Bounds on the lowest ²Σu⁺, ⁴Πg and ²Σg⁺ levels of Li₂³⁺ at R = 2 bohr

Three electrons move in the continuum around fixed nuclei: Li(1) and Li(2) are a distance R apart, where R = 2. In atomic units Ĥ = h₁ + h₂ + h₃ + 1/r₁₂ + 1/r₁₃ + 1/r₂₃, with h = −∇²/2 − 3/r_Li(1) − 3/r_Li(2). Energies omit the nuclear repulsion, 9/2 = 4.5. The point group is D∞h, of whose rotations about the z axis only multiples of 45° are used to sort the states. In each of the sectors ²Σu⁺ (transforming like z), ⁴Πg (transforming like xz) and ²Σg⁺ (totally symmetric), the levels are E₀ ≤ E₁ ≤ …, with each multiplet counted once. Enclose E₀.

Bounds are rounded outwards (lower ones and ρ down, upper ones up). Percentage gaps come from the printed numbers.

The simplest bound unites the centres. With the hydrogen-like g_A = −∇²/2 − 6/r_A, h = (1/2)g_Li(1) + (1/2)g_Li(2), so dropping the repulsion and filling each g's shells gives at least −40.5 for doublets (1s² 2s) and −27 for quartets (1s 2s 2p). The states of h below −0.92 are counted by the eigenvalues above 1 of its Birman–Schwinger kernel. Expanding that in 1300 Sturmians, with a bound on the rest, shows that eigenvalue number 28 is at most 0.967, so there are only 27: 5×σg + 4×σu + 3×πu + 2×πg + 2×δg + δu + φu. Gaussian orbitals |i⟩ approximate those, and 2×πu + 3×σg + 2×σu + πg + δg more, marked °, allow for correlation. Bounds on their residuals prove h ≥ Σ eᵢ|i⟩⟨i| − 0.92(1 − P), where P projects on all 40. These are the main ones used below, with their radius about the centre of charge and their e:

orbital | √⟨r²⟩ | e
1σg | 1.10 | −6.109
1σu | 1.14 | −5.917
2σg | 1.27 | −2.813
1πu | 1.58 | −2.673
3σg | 2.2 | −2.229
1πg | 1.9 | −2.048
2σu | 2.4 | −2.047
1δg | 2.4 | −1.588
2πu | 3.2 | −1.406
3πu | 2.9 | −1.215
4πu° | 2.4 | −0.755

Without repulsion a configuration has its bare energy, the sum of its e. Bazley's projection restores part of the repulsion: by Cauchy–Schwarz, 1/r₁₂ is at least the operator that is (Q r₁₂ Q)⁻¹ on a set Q of orbital pairs and 0 elsewhere. One use of it is to split Ĥ into pairs, as half the sum of hᵢ + hⱼ + 2/rᵢⱼ. Each term is then above −11.004 (³Σu⁺) as a triplet and −11.020 (¹Σg⁺) as a singlet. That gives (3/4)(−11.004 − 11.020) ≥ −16.518 for doublets, which have on average 3/2 pairs of each kind, and (3/2)(−11.004) ≥ −16.506 for quartets, whose three pairs are all triplets. With the three projected repulsions kept together, a state with an electron outside P is only known to lie above the other two electrons' bound plus that electron's −0.92. That is a ceiling on the bounds, at −11.545 − 0.92 = −12.465 for doublets and −11.511 − 0.92 = −12.431 for quartets. With all pairs in Q, the sectors with the lowest bounds are:

sector | lowest configuration | bare | configurations | E₀ ≥
²Σu⁺ | (1σg)² 1σu | −6.109 − 6.109 − 5.917 = −18.135 | 1165 | −15.540
²Σg⁺ | 1σg (1σu)² | −6.109 − 5.917 − 5.917 = −17.943 | 1203 | −15.314
²Πu | (1σg)² 1πu | −6.109 − 6.109 − 2.673 = −14.891 | 1769 | −13.008
²Πg | 1σg 1σu 1πu | −6.109 − 5.917 − 2.673 = −14.699 | 1695 | −12.939
²Δg | (1σg)² 1δg | −6.109 − 6.109 − 1.588 = −13.806 | 1361 | ceiling
⁴Πg | 1σg 1σu 1πu | −6.109 − 5.917 − 2.673 = −14.699 | 813 | −12.988
⁴Σu⁺ | 1σg 1σu 2σg | −6.109 − 5.917 − 2.813 = −14.839 | 500 | −12.970
⁴Σg⁺ | 1σg 1σu 2σu | −6.109 − 5.917 − 2.047 = −14.073 | 484 | −12.633
⁴Πu | 1σg 1σu 1πg | −6.109 − 5.917 − 2.048 = −14.074 | 819 | −12.498
⁴Δu | 1σg 1σu 1δg | −6.109 − 5.917 − 1.588 = −13.614 | 607 | ceiling

The next bare energies in ²Σu⁺ are 1σg 1σu 2σg at −14.839, (1σg)² 2σu at −14.265 and 1σg 1σu 3σg at −14.255. The next bare energies in ⁴Πg are 1σg 1σu 2πu at −13.432, 1σg 1σu 3πu at −13.241 and 1σg 1σu 4πu° at −12.781. The next bare energies in ²Σg⁺ are (1σg)² 2σg at −15.031, (1σu)² 2σg at −14.647 and (1σg)² 3σg at −14.447. With Q limited to pairs of the lowest orbitals (30 s in all), the ceiling and the first two levels' bounds are:

orbitals | ²Σu⁺ ceiling | E₀ ≥ | E₁ ≥ | ⁴Πg ceiling | E₀ ≥ | E₁ ≥ | ²Σg⁺ ceiling | E₀ ≥ | E₁ ≥
2 | −12.490 | −15.773 | −14.349 | −12.455 | −14.209 | −12.942 | −12.490 | −15.606 | −14.384
3 | −12.486 | −15.740 | −13.757 | −12.447 | −14.201 | −12.934 | −12.486 | −15.530 | −13.796
5 | −12.485 | −15.737 | −13.757 | −12.447 | −13.109 | −12.934 | −12.485 | −15.530 | −13.795
8 | −12.478 | −15.716 | −13.606 | −12.443 | −13.047 | −12.930 | −12.478 | −15.517 | −13.571
13 | −12.478 | −15.700 | −12.978 | −12.441 | −13.037 | −12.737 | −12.478 | −15.497 | −13.074
18 | −12.476 | −15.687 | −12.943 | −12.439 | −13.033 | −12.534 | −12.476 | −15.479 | −13.042
27 | −12.476 | −15.681 | −12.942 | −12.439 | −13.026 | ceiling | −12.476 | −15.473 | −13.041
33 | −12.471 | −15.636 | −12.869 | −12.435 | −13.011 | ceiling | −12.471 | −15.418 | −12.978
40 | −12.465 | −15.540 | −12.835 | −12.431 | −12.988 | ceiling | −12.465 | −15.314 | −12.952

For a normalized ψ of K symmetrized correlated Gaussians, λ = ⟨Ĥ⟩ is an upper bound and r = (Ĥ − λ)ψ is the residual. If λ < ρ ≤ E₁, then (Ĥ − E₀)(Ĥ − ρ) ≥ 0, which gives Temple's E₀ ≥ λ − ‖r‖²/(ρ − λ). Even with half its kinetic energy, h is certified to stay above −11.9. So with T the electrons' kinetic energy and any s > 0, Ĥ + c ≥ (T + s)/2 for c = 35.7 + s/2. Dividing the product by Ĥ + c discounts the residual's short wavelengths, and gives the weighted bound E₀ ≥ λ − μ(ρ + c)/(ρ − λ) for a certified μ ≥ 2⟨r|(T + s)⁻¹|r⟩. Both norms are rounded up far enough to cover the rounding of λ.

²Σu⁺ has ρ = −12.835, s = 10 and c = 40.7:

K | λ | ‖r‖² | μ | Temple's bound | weighted bound | seconds
4 | −15.166 | 49.7 | 0.409 | −36.5 | −20.056 | 0.4
8 | −15.338 | 31.1 | 0.119 | −27.8 | −16.663 | 0.7
16 | −15.386 | 20.6 | 0.0308 | −23.47 | −15.723 | 2.0
32 | −15.3984 | 9.59 | 0.00576 | −19.14 | −15.4611 | 5.3
64 | −15.4009 | 4.08 | 0.00125 | −17.00 | −15.4145 | 18
128 | −15.40140 | 2.38 | 0.000203 | −16.329 | −15.40361 | 68
256 | −15.401481 | 1.06 | 3.06×10⁻⁵ | −15.815 | −15.401814 | 260

In the last row ρ − λ = 2.566481, so the weighted bound subtracts 3.06×10⁻⁵·27.865/2.566481 ≤ 0.000333.

⁴Πg has ρ = −12.431, s = 10 and c = 40.7 (its Gaussians also reach ⁴Φg, which Bazley's bound puts above −12.431):

K | λ | ‖r‖² | μ | Temple's bound | weighted bound | seconds
2 | −12.696 | 43.4 | 0.408 | −176.5 | −56.220 | 0.3
4 | −12.855 | 28.2 | 0.159 | −79.4 | −23.456 | 0.7
8 | −12.934 | 17.1 | 0.0487 | −47.0 | −15.671 | 1.5
16 | −12.962 | 9.76 | 0.0150 | −31.4 | −13.761 | 4.3
32 | −12.969 | 6.19 | 0.00359 | −24.5 | −13.158 | 12
64 | −12.9704 | 3.39 | 0.000862 | −19.26 | −13.0156 | 38
128 | −12.9708 | 1.47 | 0.000215 | −15.70 | −12.9821 | 120

In the last row ρ − λ = 0.5398, so the weighted bound subtracts 0.000215·28.269/0.5398 ≤ 0.0113.

²Σg⁺ has ρ = −12.952, s = 10 and c = 40.7:

K | λ | ‖r‖² | μ | Temple's bound | weighted bound | seconds
4 | −14.916 | 51.1 | 0.416 | −41.0 | −20.794 | 0.3
8 | −15.090 | 37.1 | 0.139 | −32.5 | −16.895 | 0.8
16 | −15.146 | 19.8 | 0.0283 | −24.18 | −15.504 | 2.1
32 | −15.1575 | 11.7 | 0.00712 | −20.47 | −15.2471 | 5.1
64 | −15.1603 | 5.20 | 0.00141 | −17.52 | −15.1781 | 17
128 | −15.16093 | 2.43 | 0.000203 | −16.27 | −15.16349 | 62
256 | −15.161008 | 1.15 | 3.41×10⁻⁵ | −15.682 | −15.161437 | 240

In the last row ρ − λ = 2.209008, so the weighted bound subtracts 3.41×10⁻⁵·27.748/2.209008 ≤ 0.000429.

Here are the lower bounds together. In brackets is each one's gap to the best upper bound, relative to the ionization energy (the ion's ground energy, from a separate trial function, less this level's upper bound: −11.538 + 15.401 = 3.863 for ²Σu⁺, −11.538 + 15.161 = 3.623 for ²Σg⁺) and the mean electron repulsion (1.632 for ⁴Πg).

method | ²Σu⁺ | ⁴Πg | ²Σg⁺
united centres | −40.5 (650%) | −27 (860%) | −40.5 (699%)
bare | −18.135 (71%) | −14.699 (106%) | −17.943 (77%)
pairs | −16.518 (29%) | −16.506 (217%) | −16.518 (37%)
Bazley, 40 orbitals | −15.540 (3.6%) | −12.988 (1.1%) | −15.314 (4.2%)
Temple | −15.815 (11%) | −15.70 (167%) | −15.682 (14%)
weighted | −15.401814 (0.0086%) | −12.9821 (0.69%) | −15.161437 (0.012%)
E₀ ∈ | [−15.401814, −15.401481] | [−12.9821, −12.9708] | [−15.161437, −15.161008]

⁴Πg − ²Σu⁺ is in [2.419381, 2.431014], and the first row whose bound on ⁴Πg proves that order is "bare". ²Σg⁺ − ²Σu⁺ is in [0.240044, 0.240806], and the first row whose bound on ²Σg⁺ proves that order is "Bazley, 40 orbitals". Adding 4.5 for the centres puts ²Σu⁺ above −10.902, at least 0.820 above separated ground-state Li⁺ + Li²⁺ (at most −(3 − 5/16)² − 9/2 ≤ −11.722, by a screened 1s² trial function). The lowest doublet is ²Σu⁺, as the same methods give ²Σg⁺ ≥ −15.161437, ²Πu ≥ −13.008, ²Πg ≥ −12.939 and at least −12.465 in every other sector. The lowest quartet is ⁴Πg, as the same methods give ⁴Σu⁺ ≥ −12.970, ⁴Σg⁺ ≥ −12.633, ⁴Πu ≥ −12.498 and at least −12.431 in every other sector. The last trial functions have these means, which are not bounds (Σ runs over the electrons or their pairs, and equivalent centres are averaged):

state | kinetic energy | r₁₂ | Σ1/rᵢⱼ | Σ1/r_Li(1)
²Σu⁺ | 11.528 | 1.67 | 2.576 | 4.918
⁴Πg | 9.891 | 2.09 | 1.632 | 4.082
²Σg⁺ | 12.243 | 1.69 | 2.618 | 5.004